Barta's bound for the XXZ model on a nonagonal antiprism

For 18 spins 1/2, H = Σ (−SᵢˣSⱼˣ − SᵢʸSⱼʸ + 2 SᵢᶻSⱼᶻ) over 36 bonds: the path 1–2–…–18, 1–9, 1–10, 1–11, 2–11, 2–12, 3–12, 3–13, 4–13, 4–14, 5–14, 5–15, 6–15, 6–16, 7–16, 7–17, 8–17, 8–18, 9–18, 10–18. Bound the lowest energy E with total Sᶻ = 0, and the step from E to the lowest energy with Sᶻ = 1.

Bounds are rounded outwards (lower ones down, upper ones up) unless marked “about”, and the stars' minima are rounded down. Errors and the step's range come from the printed bounds.

Every exchange element is −1/2, though the graph has odd loops, so E ≥ min Hψ/ψ for any ψ > 0 on the 48,620 configurations with 9 spins down. If a counts antiparallel bonds, ψ = 1 has Hψ/ψ = 18 − 1.5a. As a is at most 26 and averages 36×2×9×9/(18×17) = 324/17, −21 ≤ E ≤ −10.588.

Take ψ = tᵃ with t = 1.34. Exchanging an antiparallel bond's spins adds −½t^(the change in a) to the diagonal energy. The worst configuration at each a:
a | configurations | down spins of the worst | Hψ/ψ
26 | 90 | {1,3,5,7,8,10,12,14,16} | −8 − ½(4 + 22t⁻²) ≥ −16.127
24 | 2352 | {1,3,5,6,7,8,10,12,14} | −6 − ½(3t² + 6 + 15t⁻²) ≥ −15.871
22 | 9918 | {1,3…8,10,12} | −4 − ½(7t² + 6 + 9t⁻²) ≥ −15.791
20 | 14,436 | {1…8,10} | −2 − ½(11t² + 6 + 3t⁻²) ≥ −15.712
18 | 11,456 | {1…9} | −½(18t²) ≥ −16.161
16 | 6444 | {1,4,5,6,7,9,10,11,14} | 2 − ½(4t⁴ + 8t² + 4) ≥ −13.631
14 | 2664 | {1,2,5,6,7,10,11,14,15} | 4 − ½(6t⁴ + 7t² + t⁻²) ≥ −12.236
12 | 936 | {1,2,5,6,9,10,11,14,15} | 6 − ½(8t⁴ + 4t²) ≥ −10.488
10 | 270 | {1,2,3,4,7,10,11,12,13} | 8 − ½(4t⁴ + 2t² + 4) ≥ −2.244
8 | 36 | {1…5,10,11,12,13} | 10 − ½(2t⁴ + 5t² + t⁻²) ≥ 2.008
6 | 18 | {1,2,3,4,9…13} | 12 − ½(4t⁴ + 2t²) ≥ 3.756
So E ≥ −16.161. Raising t worsens the row a = 18, and lowering it a = 26. Numerically, those values of a hold 0.96% and 10% of the true state's weight.

For comparison, a star of d bonds with Sᶻ = m has its lowest level at −Δ/4 − ½√((d+1)²/4 + (Δ² − 1)m²) if |m| ≤ (d − 1)/2, where Δ = 2 is the zz coupling. Its polarized states, at Δd/4, lie higher. H is half the sum of the stars of 4 bonds around every site, with the minima −0.5 − ½√(2.5² + 3×1.5²), so E ≥ ½(−18×2.303) = −20.727.

The eigenvector certifies −14.62177 ≤ E ≤ −14.62176. Barta's and Rayleigh's bounds, each optimized, with parameters counted after symmetry and errors relative to that upper end:
  tᵃ (1 parameter, 0.2 s): −16.136 (10%) and −14.347 (1.9%)
  a factor per bond (2 parameters, 0.2 s): −16.136 (10%) and −14.351 (1.9%)
  + pairs at distance 2 (4 parameters, 0.2 s): −15.491 (5.9%) and −14.536 (0.59%)
  + all pairs (8 parameters, 0.2 s): −15.154 (3.6%) and −14.606 (0.11%)
Rayleigh's best t is about 1.529, and at its unrounded value Barta's bound is about −21.0.

With 8 spins down, such functions give [−14.819, −14.173]. So by them alone the step lies between −14.819 + 14.606 = −0.213 and −14.173 + 15.154 = 0.981, which doesn't even show its sign. That sector's eigenvector certifies [−14.19309, −14.19308], and the two eigenvectors narrow the difference to [0.42867, 0.42869].